Casimir bounds for spins 5/2 on a triangular prism with all its sides capped

All 9 sites have spin s = 5/2. H = Σ J Sᵢ·Sⱼ over 21 bonds:
J = 1 on 1–2, 1–3, 1–4, 1–7, 1–9, 2–3, 2–5, 2–7, 2–8, 3–6, 3–8, 3–9, 4–5, 4–6, 4–7, 4–9, 5–6, 5–7, 5–8, 6–8, 6–9
Bound E₀, the lowest of its 1.0×10⁷ energies, by splitting H into solvable pieces.

Bounds are rounded outwards (lower ones down, upper ones up). Gaps, the slack and its shares come from the printed numbers.

If H is a sum of pieces, E₀ is at least the sum of their lowest eigenvalues. S(A) sums the spins on the sites A, so S(A)² = Σ s(s+1) + 2Σ Sᵢ·Sⱼ. Two such spins of sizes a and b, coupled to c (written a ⊗ b → c), have S(A)·S(B) = [c(c+1) − a(a+1) − b(b+1)]/2. Images are under the 12 symmetries generated by (2 3)(5 6)(7 9), (1 2)(4 5)(8 9) and (1 4)(2 5)(3 6).

Minimizing each bond, E₀ ≥ −21×(5/2)×(5/2 + 1) = −183.75. That would need S₁·S(2,3,4,7,9) = −5×8.75 = −43.75, below its minimum −33.75.

A star is a site with some of its neighbours. A linear program shares the couplings among stars:
  0.5 S₁·S(2,3,4,7,9) ≥ −0.5×(5/2)×(25/2 + 1) = −16.875 [6 images]
  0.5 S₇·S(1,2,4,5) ≥ −0.5×(5/2)×(10 + 1) = −13.75; likewise S₈·S(2,3,5,6) and S₉·S(1,3,4,6)
Pairs in several pieces get their full J: 2×0.5 = 1 on 1–2, 1–4, 1–7 (and pairs equivalent by symmetry). So E₀ ≥ −6×16.875 − 3×13.75 = −142.5. No weights do better: ⟨Sᵢ·Sⱼ⟩ = −6.25 on 1–2, 1–3, 2–3, 4–5, 4–6, 5–6; −7.5 on 1–4, 2–5, 3–6; −6.875 on 1–7, 1–9, 2–7, 2–8, 3–8, 3–9, 4–7, 4–9, 5–7, 5–8, 6–8, 6–9 obeys all such inequalities at this energy. But it makes S(1,4,7)² = 26.25 + 2×(−7.5 − 2×6.875) = −16.25, below its minimum 0.75.

Adding triangles:
  0.25 S(1,2,3)² ≥ 0.25×(1/2)×(3/2) = 0.1875; likewise S(4,5,6)²
  0.25 S(1,2,7)² ≥ 0.25×(1/2)×(3/2) = 0.1875; likewise S(1,3,9)², S(2,3,8)², S(4,5,7)², S(4,6,9)² and S(5,6,8)²
  0.25 S(1,4,7)² ≥ 0.25×(1/2)×(3/2) = 0.1875; likewise S(1,4,9)², S(2,5,7)², S(2,5,8)², S(3,6,8)² and S(3,6,9)²
Pairs in several pieces get their full J: 2×0.5 = 1 on 1–2, 1–4, 1–7 (and pairs equivalent by symmetry). Subtract the squares' s(s+1) terms, 10.5×8.75 = 91.875. So E₀ ≥ 2×0.1875 + 6×0.1875 + 6×0.1875 − 91.875 = −89.25. Bicliques such as S(1,5)·S(2,4,7) gain nothing.

S(A)², S(B)² and S(A)·S(B) commute, so mixed pieces are solvable too, bonded or not:
  (17/50) S₁·S(2,3,4,7,9) + (77/1000) S(2,3,4,7,9)² is least at 5/2 ⊗ 11/2 → 3: (17/50)×(−65/4) + (77/1000)×(143/4) = −11089/4000 [6 images]
  (12/125) S₇·S(1,2,4,5) + (3/125) S(1,2,4,5)² is least at 5/2 ⊗ 5 → 5/2: (12/125)×(−15) + (3/125)×30 = −18/25 [3 images]
  −(133/500) S₇·S(3,6,8,9) + (14/125) S(3,6,8,9)² is least at 5/2 ⊗ 2 → 9/2: −(133/500)×5 + (14/125)×6 = −329/500 [3 images]
  −(21/500) S₁·S(5,6,8) + (2/125) S(5,6,8)² is least at 5/2 ⊗ 5/2 → 5: −(21/500)×(25/4) + (2/125)×(35/4) = −49/400 [6 images]
  −(17/125) S₁·S(5,6) + (43/1000) S(5,6)² is least at 5/2 ⊗ 3 → 11/2: −(17/125)×(15/2) + (43/1000)×12 = −63/125 [6 images]
Pairs in several pieces get their full J: 2×17/50 + 77/500 + 43/500 + 6/125 + 4/125 = 1 on 1–2; 2×17/50 + 28/125 + 2×6/125 = 1 on 1–4; 2×77/500 + 6/125 − 2×21/500 − 2×17/125 = 0 on 1–5; 17/50 + 28/125 + 2×77/500 + 12/125 + 4/125 = 1 on 1–7; 2×77/500 − 21/500 − 133/500 = 0 on 1–8; 28/125 + 2×77/500 − 2×133/500 = 0 on 7–8 (and pairs equivalent by symmetry). Subtract the squares' s(s+1) terms, (2373/500)×(35/4) = 16611/400. So E₀ ≥ −6×11089/4000 − 3×18/25 − 3×329/500 − 6×49/400 − 6×63/125 − 16611/400 = −33027/500.

Any state's mean energy bounds E₀ from above. A collinear state with 2, 3, 4, 5 down frustrates 1–7, 1–9, 2–3, 2–5, 4–5, 6–8, 6–9 and gives −14×6.25 + 7×6.25 = −43.75. In a coupled state Sᵢ acts as gᵢS(A) (projection theorem), with g = 1 at first. Joining A to B adds the energy K times the product S(A)·S(B), where K = Σ J gᵢgⱼ over the bonds between them:
  Align S(1,4) to 5: g = 1/2, inner bonds 1×6.25 = 6.25.
  Align S(2,6) to 5: g = 1/2.
  Align S(3,5) to 5: g = 1/2.
  Align S(7,9) to 5: g = 1/2.
  S(1,4) with S(7,9), 5 ⊗ 5 → 1: product (2 − 30 − 30)/2 = −29, K = 4×1×(1/2)×(1/2) = 1, energy −29; g scales by 1/2 and 1/2.
  S(1,4,7,9) with S₈, 1 ⊗ 5/2 → 7/2: product (15.75 − 2 − 8.75)/2 = 2.5, K = 0, energy 0; g scales by (2 + 2.5)/15.75 = 2/7 and 5/7.
  S(2,6) with S(3,5), 5 ⊗ 5 → 3: product (12 − 30 − 30)/2 = −24, K = 4×1×(1/2)×(1/2) = 1, energy −24; g scales by 1/2 and 1/2.
  S(1,4,7,8,9) with S(2,3,5,6), 7/2 ⊗ 3 → 1/2: product (0.75 − 15.75 − 12)/2 = −13.5, K = 8×1×(1/14)×(1/4) + 4×1×(1/4)×(5/7) = 6/7, energy −81/7.
So E₀ ≤ 6.25 − 29 − 24 − 81/7 = −1633/28, with S = 1/2.

method | certified E₀ | relative gap to −62.584
21 bonds | ≥ −183.750 | 194%
+ 189 stars | ≥ −142.500 | 128%
+ 14 triangles | ≥ −89.250 | 43%
+ 30 bicliques | ≥ −89.250 | 43%
24 pieces as above | ≥ −66.054 | 5.5%
best mixed pieces found (<0.1 s) | ≥ −66.013 | 5.5%
SDP, ⟨O†O⟩ ≥ 0 for O linear in the spins (6 moments, <0.1 s) | ≥ −73.501 | 17%
SDP, O quadratic (80 moments, <0.1 s) | ≥ −64.570 | 3.2%
collinear | ≤ −43.750 | 30%
coupled | ≤ −58.321 | 6.8%
matrix-product state (80 multiplets kept, S = 1/2, 3 s) | ≤ −62.584 | 0

Uncertified ⟨Sᵢ·Sⱼ⟩, averaged over images, in the matrix-product state (coupled state in brackets): −1.66 (−2.16) on 1–2, −4.01 (−1.92) on 1–4, −3.38 (−3.30) on 1–7. The last split's slack, −62.584 + 66.054 = 3.47, divides among its pieces by how far their means in that state (from unrounded correlations) exceed their minima:
piece | mean | minimum | share with images
0.34 S₁·S(2,3,4,7,9) + 0.077 S(2,3,4,7,9)² | −2.553 | −11089/4000 | 38%
−0.136 S₁·S(5,6) + 0.043 S(5,6)² | −0.33 | −0.504 | 30%
−0.266 S₇·S(3,6,8,9) + 0.112 S(3,6,8,9)² | −0.477 | −0.658 | 16%
−0.042 S₁·S(5,6,8) + 0.016 S(5,6,8)² | −0.051 | −0.1225 | 12%
0.096 S₇·S(1,2,4,5) + 0.024 S(1,2,4,5)² | −0.671 | −0.72 | 4%